N-representability conditions along a potential curve: starting from one Mg–Si σ bond and one Si–H σ bond of the molecule [SiH3][Mg][Cl] with its Si–H6 bond stretched to 1.70 Å

We compare three geometries.
A. The molecule ClH₃MgSi (SMILES [SiH3][Mg][Cl]), with its Si–H6 bond stretched from 1.47 to 1.70 Å. Bond lengths in Å: Si–Mg 2.47.
B. The molecule ClH₃MgSi, with its Si–H6 bond stretched from 1.47 to 2.00 Å. Bond lengths in Å: Si–Mg 2.47.
C. The molecule ClH₃MgSi, with its Si–H6 bond stretched from 1.47 to 3.50 Å. Bond lengths in Å: Si–Mg 2.47.

We keep 4 electrons in 4 localized RHF/cc-pVDZ orbitals, and freeze the other 42. Filled in the mean field: 1 = σ(Si–Mg), 2 = σ(Si–H6). Empty: 3 = σ*(Si–Mg), 4 = σ*(Si–H6).

H = Σ h_pq E_pq + ½ Σ (pq|rs)(E_pq E_rs − δ_qr E_ps), where E_pq = a_p†a_q + b_p†b_q, and a and b annihilate up and down electrons. Our bounds are for this finite model, defined by these rounded integrals, with h_pq = h_qp, (pq|rs) = (qp|rs) = (rs|pq) and all others zero. Repulsion integrals under 6 were replaced by their mean field. All energies are in millihartree. H leaves out the nuclear repulsion and the frozen electrons' energy, which change with the geometry, so only the gaps can be compared between geometries. Each integral is given at A/B/C.
h11 = −1387/−1379/−1333, h22 = −1497/−1355/−988, h33 = −841/−818/−747, h44 = −1026/−1045/−981, h12 = −97/−85/−16, h13 = −148/−136/−102, h14 = −63/−57/−19, h23 = −26/−17/−11, h24 = −2/−20/−54, h34 = −54/−42/−36
(11|11) = 435/439/445, (11|22) = 254/242/192, (11|33) = 332/333/331, (11|44) = 283/279/272, (22|22) = 529/474/353, (22|33) = 232/216/165, (22|44) = 462/425/306, (33|33) = 286/286/282, (33|44) = 251/242/221, (44|44) = 448/424/334
(12|12) = 10/11/13, (13|13) = 61/61/58, (14|14) = 20/22/30, (23|23) = 8/7/6, (24|24) = 116/118/124, (34|34) = 12/11/9
(11|12) = 0/0/−13, (11|13) = 47/50/56, (11|14) = 0/0/−11, (11|23) = 17/15/15, (11|24) = 47/54/79, (11|34) = 7/0/0, (22|12) = 27/28/18, (22|13) = 50/43/23, (22|14) = 31/29/15, (22|23) = 0/−6/−13, (22|24) = −79/−74/−85, (33|12) = 0/0/−10, (33|13) = 25/24/20, (33|14) = 0/0/−7, (33|23) = 10/10/13, (33|24) = 36/41/57, (44|12) = 18/20/13, (44|13) = 60/57/50, (44|14) = 19/18/10, (44|24) = −56/−45/0
(12|13) = 8/8/7, (12|14) = 13/14/19, (12|34) = 7/6/6, (13|24) = 17/19/22, (14|34) = 11/11/11, (23|24) = 0/0/9, (23|34) = 8/7/0

We want one set of conditions that bounds the energy E of the lowest singlet well at all three geometries. Which are needed where? The variational 2-RDM (two-electron reduced density matrix) lower bound, or bootstrap, is a semidefinite program. Its unknowns are the one- and two-body moments (expectation values), and it minimizes ⟨H⟩ under conditions that the true state meets. The moments that it finds, the minimizer, need not be those of any state. They can be taken real, and averaged over spin rotations. We start with the sum rules ⟨N⟩ = 4, ⟨E_pq N⟩ = 4⟨E_pq⟩ and ⟨S²⟩ = 0, and with ⟨O†O⟩ ≥ 0 for every O that removes two electrons (the P condition), adds two (Q) or moves one (G). At each step we try further conditions, going on to larger ones, up to a limit, if none gains much. We shortlist them by their results, and from that list keep the cheapest that lowers the largest gap at least three quarters as much as the best.

For orbital 1, say, α1 = a1†a1, β1 = b1†b1, α1′ = 1 − α1, n1 = E11, m1 = 2 − n1, S1 is its spin, and z1, s1 and d1 project on zero, single and double occupation. Numbers are computed in floating point unless they are called proved. Proved bounds are rounded outwards. Unproved energies and gains can be off by 1 in their last digit, as we round them so that they add up. Working uses the printed numbers, an expectation value given without working uses the unrounded moments, and a 0 may be a small number rounded.

The upper bounds come from trial states. Their main configurations are given as the number of electrons in each orbital, with their weights rounded down.
At A, the lowest singlet eigenvector is at −3827.505, with 2200 97.9%, 2002 1.4%, 0220 0.49%, 1111 0.07%.
At B, the lowest singlet eigenvector is at −3634.495, with 2200 96.6%, 2002 2.6%, 0220 0.46%, 1111 0.10%, 2101 0.02%, 0202 0.02%.
At C, the lowest singlet eigenvector is at −3165.102, with 2200 79.3%, 2002 15.9%, 2101 3.1%, 2011 0.51%, 0220 0.31%, 2110 0.22%.

Step 1. P, Q and G leave gaps of 0.458, 0.596 and 1.007.

We look at A. We show a few of the moments, rounded, in units of 10⁻⁴. We mostly pick ones that differ a lot from the trial state's, or that a test below depends on.
moment | meaning | trial state | minimizer
m1m2 | holes in σ(Si–Mg) times holes in σ(Si–H6) | 13 | 63
m1n4 | holes in σ(Si–Mg) times electrons in σ*(Si–H6) | 22 | 69
m2n3 | holes in σ(Si–H6) times electrons in σ*(Si–Mg) | 14 | 62
n3n4 | electrons in σ*(Si–Mg) times electrons in σ*(Si–H6) | 11 | 62
E21² | a pair from σ(Si–Mg) to σ(Si–H6) | 41 | 90
E32² | a pair from σ(Si–H6) to σ*(Si–Mg) | −117 | −402
E41² | a pair from σ(Si–Mg) to σ*(Si–H6) | −273 | −514
Against the trial state, the minimizer changes the terms of H that move no electrons by +0.37. Among the others, it saves most on moving a pair from σ(Si–Mg) to σ*(Si–H6) (−0.48), then a pair from σ(Si–H6) to σ*(Si–Mg) (−0.23), then two electrons from σ(Si–Mg) and σ(Si–H6) to σ*(Si–Mg) and σ*(Si–H6) (−0.15).
With K = n3 + n4 electrons excited, ⟨K(K − 1)⟩/⟨K⟩ would be 1 for double excitations alone. It is 1.02 in the trial state and 1.27 in the minimizer, whose excitations come in larger bunches.

To find the numbered tests, we scan thousands of simple inequalities at the minimizer, and pick a few that it breaks, favouring short ones with a large estimated gain. For contrast, we sometimes add one that it meets.

Erdahl's T2 condition is ⟨O†O + OO†⟩ ≥ 0 for any sum O of products of a creator followed by two annihilators. The three-body terms cancel.
(1) This tests the amplitude for moving a pair from σ(Si–Mg) to σ(Si–H6) with the T2 operators u = b2†a1a3 and v = b1†a2a3, writing (u,v) for ⟨u†v + vu†⟩.
(u,u) = ⟨α1β2′α3 + α1′β2α3′⟩ = ⟨α1′ − α1′β2′ − α1′α3 + β2′α3⟩ = 60 − 16 − 59 + 15 = 0
(v,v) = ⟨β1′α2α3 + β1α2′α3′⟩ = ⟨α2′ − β1′α2′ + β1′α3 − α2′α3⟩ = 150 − 16 + 57 − 16 = 175
(u,v) = ⟨−a2†b2†b1a1⟩ = −45
For O = 6u + v, (O,O) = 36(0) + 175 + 12(−45) = −365, which is impossible. The trial state gives 37.

We look at B. The unit is now 10⁻⁵.
moment | meaning | trial state | minimizer
m1m2 | holes in σ(Si–Mg) times holes in σ(Si–H6) | 196 | 884
n3n4 | electrons in σ*(Si–Mg) times electrons in σ*(Si–H6) | 191 | 895
E21² | a pair from σ(Si–Mg) to σ(Si–H6) | 613 | 1235
E41² | a pair from σ(Si–Mg) to σ*(Si–H6) | −3202 | −5918
E41E32 | electrons from σ(Si–Mg) to σ*(Si–H6) and from σ(Si–H6) to σ*(Si–Mg) | 2983 | 4390
Against the trial state, the minimizer changes the terms of H that move no electrons by +0.54. Among the others, it saves most on moving a pair from σ(Si–Mg) to σ*(Si–H6) (−0.60), then two electrons from σ(Si–Mg) and σ(Si–H6) to σ*(Si–Mg) and σ*(Si–H6) (−0.29), then a pair from σ(Si–H6) to σ*(Si–Mg) (−0.18).
⟨K(K − 1)⟩/⟨K⟩ is 1.22, against 1.01 in the trial state.

(2) This tests the amplitude for moving a pair from σ(Si–Mg) to σ(Si–H6) with the T2 operators u = a1†a2a4 and v = b2†b1a4.
(u,u) = ⟨α1′α2α4 + α1α2′α4′⟩ = ⟨α2′ − α1′α2′ + α1′α4 − α2′α4⟩ = 2820 − 226 + 248 − 2806 = 36
(v,v) = ⟨β1β2′α4 + β1′β2α4′⟩ = ⟨β1′ − β1′β2′ − β1′α4 + β2′α4⟩ = 625 − 226 − 246 + 2759 = 2912
(u,v) = ⟨a2†b2†b1a1⟩ = 618
For O = 6u − v, (O,O) = 36(36) + 2912 − 12(618) = −3208, which is impossible. The trial state gives 1294.

(3) Let T = S1 + S3 + S4, the spin of σ(Si–Mg), σ*(Si–Mg) and σ*(Si–H6), and X = s3 − s1 − s4. If just 3 is singly occupied, X = 1 and a spin is left over, so T² ≥ ¾. Otherwise X ≤ 0. So T² ≥ ¾X.
⟨T² − ¾X⟩ = ⟨(3/2) s1 + (3/2) s4 + 2 S1·S3 + 2 S1·S4 + 2 S3·S4⟩ = (3/2)(72) + (3/2)(90) + 2(−65) + 2(−4) + 2(7) = 119, so it holds. The trial state gives 230.

We look at C.
moment | meaning | trial state | minimizer
z1 | σ(Si–Mg) empty | 447 | 581
m1m2 | holes in σ(Si–Mg) times holes in σ(Si–H6) | 778 | 1680
m1n4 | holes in σ(Si–Mg) times electrons in σ*(Si–H6) | 919 | 1820
S1·S4 | spin correlation of σ(Si–Mg) and σ*(Si–H6) | 41 | 137
E31E42 | electrons from σ(Si–Mg) to σ*(Si–Mg) and from σ(Si–H6) to σ*(Si–H6) | −6646 | −8437
Against the trial state, the minimizer changes the terms of H that move no electrons by +0.59. Among the others, it saves most on moving two electrons from σ(Si–Mg) and σ(Si–H6) to σ*(Si–Mg) and σ*(Si–H6) (−0.79), then a pair from σ(Si–Mg) to σ*(Si–H6) (−0.67), then a pair from σ(Si–Mg) to σ*(Si–Mg) (−0.59).

(4) W = S1·S3 − S1·S4 vanishes unless σ(Si–Mg) has an unpaired electron. If only orbital 3 has one too, W ≥ −¾, and if only 4 has, W ≥ −¼. If both have, W is 0 in the quartet and ±½√3 in the doublets. So, rounding down, W ≥ −⅞ s1.
⟨⅞ s1 + S1·S3 − S1·S4⟩ = ⅞(411) + (−347) − 137 ≈ −124, which is impossible. The trial state gives 27.1. Mixing in 124/151.1 ≈ 82% of the trial state would repair it, so alone it can close at most that much of the gap.

(5) X = β1′ + α3 − α1′ takes integer values, so X(X − 1) ≥ 0.
⟨½X(X − 1)⟩ = ⟨α1′ − α1′β1′ − α1′α3 + β1′α3⟩ = 786 − 581 − 765 + 533 = −27, which is impossible. The trial state gives 12.7.

T1 is like T2, but for products of three annihilators. T2′ extends T2 by letting each of its two squares add its own single annihilators, on any of the same orbitals, to O. Braces limit O to some orbitals. Three sets in braces give the orbitals for each of O's three factors. Doublet or quartet limits O to that spin. We can ask that a few orbitals have a positive reduced density matrix, with only the electron numbers and spins that the other orbitals can complete. Its higher moments are new unknowns, shared with any other condition on those orbitals.
A condition's cost is its number of Lagrange multipliers: one for an equation or inequality, and r(r + 1)/2 for each spin block with r rows, which makes 424 for P, Q and G. Its gain is the rise in the bound when we add it and solve again.
To search for good orbitals for a type of condition, we estimate the gains of many choices at one geometry, solve with up to three of the most promising, and list the best at that geometry. Other candidates may just take the orbitals of a numbered test. In all we solve with 19 conditions, and list 11.
condition | cost | gain at A | gain at B | gain at C | largest gap
(4) alone | 1 | 0.000 | 0.000 | 0.091 | 0.916
(2) with any coefficients | 3 | 0.150 | 0.128 | 0.000 | 1.007
T1 on {1,3} | 3 | 0.000 | 0.000 | 0.020 | 0.987
T2 on {1}†{1}{3} | 4 | 0.000 | 0.004 | 0.034 | 0.973
doublet T2 on {1,3}†{1}{4} | 10 | 0.000 | 0.000 | 0.048 | 0.959
T2 on {2,4}†{2}{4} | 13 | 0.006 | 0.011 | 0.002 | 1.005
density matrix of {1,3} | 15 | 0.000 | 0.006 | 0.037 | 0.970
(1) for every choice of orbitals | 24 | 0.202 | 0.180 | 0.000 | 1.007
(4) for every choice of orbitals | 24 | 0.000 | 0.001 | 0.091 | 0.916
T1 on {1,2,4} | 37 | 0.314 | 0.353 | 0.373 | 0.634
T2′ on {1,2}†{1}{3} | 58 | 0.000 | 0.011 | 0.068 | 0.939
We keep T1 on {1,2,4}, and the gaps become 0.144, 0.243 and 0.634.

Step 2. The largest gap is at C. The unit is now 10⁻⁴.
moment | meaning | trial state | minimizer
n4 | electrons in σ*(Si–H6) | 3617 | 3605
m1m2 | holes in σ(Si–Mg) times holes in σ(Si–H6) | 78 | 133
m1n4 | holes in σ(Si–Mg) times electrons in σ*(Si–H6) | 92 | 141
E31E42 | electrons from σ(Si–Mg) to σ*(Si–Mg) and from σ(Si–H6) to σ*(Si–H6) | −665 | −784
E32E43 | electrons from σ(Si–H6) to σ*(Si–Mg) and from σ*(Si–Mg) to σ*(Si–H6) | −28 | −10

(6) This tests the amplitude for moving an electron from σ(Si–H6) to σ*(Si–Mg) with the T2 operators u = b4†a2a4, v = b4†a3a4 and w = b3†a3a4.
(u,u) = ⟨α2α4β4′ + α2′α4′β4⟩ = ⟨α4 − α2′α4 + α2′β4 − α4β4⟩ = 1803 − 1799 + 1637 − 1617 = 24
(v,v) = ⟨α3α4β4′ + α3′α4′β4⟩ = ⟨β4 + α3α4 − α3β4 − α4β4⟩ = 1803 + 30 − 57 − 1617 = 159
(w,w) = ⟨α3β3′α4 + α3′β3α4′⟩ = ⟨β3 − α3β3 + α3α4 − β3α4⟩ = 109 − 54 + 30 − 57 = 28
(u,v) = ⟨a3†a2α4 − a3†a2β4⟩ = 2 − (−63) = 65
(u,w) = ⟨−a3†b4†b3a2⟩ = 7
(v,w) = ⟨b4†b3 − b4†b3α3 − b4†b3α4⟩ = 247 − 9 − 197 = 41
For O = 6u − 3v + 2w, (O,O) = 36(24) + 9(159) + 4(28) − 36(65) + 24(7) − 12(41) = −257, which is impossible. The trial state gives 99. So alone it can close at most 257/356 ≈ 72% of the gap.

We solve with 9 conditions, and list 5.
condition | cost | gain at A | gain at B | gain at C | largest gap
(6) alone | 1 | 0.000 | 0.000 | 0.031 | 0.603
quartet T2 on {2}†{1,3}{2,3} | 6 | 0.000 | 0.000 | 0.007 | 0.627
quartet T2 on {1,2,4}†{1,3}{2,3} | 45 | 0.029 | 0.071 | 0.212 | 0.422
T2 on {3,4}†{4}{2,3} | 46 | 0.000 | 0.000 | 0.037 | 0.597
T1 on {2,4}{2,4}{1,2,3} | 58 | 0.059 | 0.118 | 0.314 | 0.320
We keep T1 on {2,4}{2,4}{1,2,3}, and the gaps become 0.085, 0.125 and 0.320.

Step 3. The largest gap is at C.
moment | meaning | trial state | minimizer
d3 | σ*(Si–Mg) doubly occupied | 42 | 51
d4 | σ*(Si–H6) doubly occupied | 1614 | 1622
m1m2 | holes in σ(Si–Mg) times holes in σ(Si–H6) | 78 | 104
E31 | an electron from σ(Si–Mg) to σ*(Si–Mg) | −598 | −602
E32E43 | electrons from σ(Si–H6) to σ*(Si–Mg) and from σ*(Si–Mg) to σ*(Si–H6) | −28 | −7

(7) This tests the amplitude for moving two electrons from σ(Si–H6) to σ*(Si–Mg) and σ*(Si–H6) with the T2 operators u = b4†a2a4, v = b3†a3a4 and w = b2†a3a4.
(u,u) = ⟨α2α4β4′ + α2′α4′β4⟩ = ⟨α4 − α2′α4 + α2′β4 − α4β4⟩ = 1811 − 1809 + 1645 − 1622 = 25
(v,v) = ⟨α3β3′α4 + α3′β3α4′⟩ = ⟨β3 − α3β3 + α3α4 − β3α4⟩ = 104 − 51 + 23 − 52 = 24
(w,w) = ⟨β2′α3α4 + β2α3′α4′⟩ = ⟨1 − β2′ − α3 − α4 + β2′α3 + β2′α4 + α3α4⟩ = 10000 − 1847 − 104 − 1811 + 55 + 1645 + 23 = 7961
(u,v) = ⟨−a3†b4†b3a2⟩ = 7
(u,w) = ⟨−a3†b4†b2a2⟩ = 459
(v,w) = ⟨b3†b2 − b3†b2α3 − b3†b2α4⟩ = 217 − 0 − (−62) = 279
For O = 13u + 6v − w, (O,O) = 169(25) + 36(24) + 7961 + 156(7) − 26(459) − 12(279) = −1140, which is impossible. The trial state gives 289.

We solve with 27 conditions, and list 11. From a long list like this one we also drop some at random, but never the best of all at that geometry.
condition | cost | gain at A | gain at B | gain at C | largest gap
(7) with any coefficients | 6 | 0.000 | 0.000 | 0.051 | 0.269
(7) for every choice of orbitals | 24 | 0.000 | 0.000 | 0.038 | 0.282
T1 on {1,3,4} | 37 | 0.000 | 0.000 | 0.032 | 0.288
T2 on {1,2} | 39 | 0.000 | 0.000 | 0.000 | 0.320
quartet T2 on {2,3,4} | 45 | 0.002 | 0.011 | 0.070 | 0.250
T2′ on {1,2} | 81 | 0.000 | 0.000 | 0.000 | 0.320
T2 on {1,2}†{1,2}{2,3} | 126 | 0.002 | 0.006 | 0.059 | 0.261
quartet T2 on {1,2,3}†{1,3,4}{2,3,4} | 171 | 0.070 | 0.091 | 0.221 | 0.099
all of T1 | 220 | 0.074 | 0.099 | 0.246 | 0.074
density matrices of {1,2,3}, {1,2,4} and {2,3,4} | 234 | 0.059 | 0.085 | 0.281 | 0.040
T2 on {2,3,4} | 423 | 0.005 | 0.022 | 0.078 | 0.242
We keep quartet T2 on {1,2,3}†{1,3,4}{2,3,4}, and the gaps become 0.015, 0.034 and 0.099.

The non-parallelity error, the largest gap less the smallest, has gone from 0.549 to 0.084. For comparison, P, Q and G would leave 0.011, 0.026 and 0.074 with all of T1 at a cost of 220, or 0.000, 0.000 and 0.000 with all of T2′ at a cost of 2928.

For the conditions that we kept, the Lagrange multipliers write H as a constant plus terms with nonnegative expectation values (a sum-of-squares certificate, too long to print). Rounding them and the trial states, checking in exact arithmetic and rounding the result outwards proves −3827.520 ≤ E(A) ≤ −3827.504, −3634.529 ≤ E(B) ≤ −3634.494 and −3165.202 ≤ E(C) ≤ −3165.102.
Evaluating the certificate in the trial state shows where the remaining gap at C is, rounded so as to add up: 0.005 in P, 0.034 in Q, 0.045 in G, 0.002 in T1 on {1,2,4}, 0.005 in T1 on {2,4}{2,4}{1,2,3} and 0.008 in quartet T2 on {1,2,3}†{1,3,4}{2,3,4}.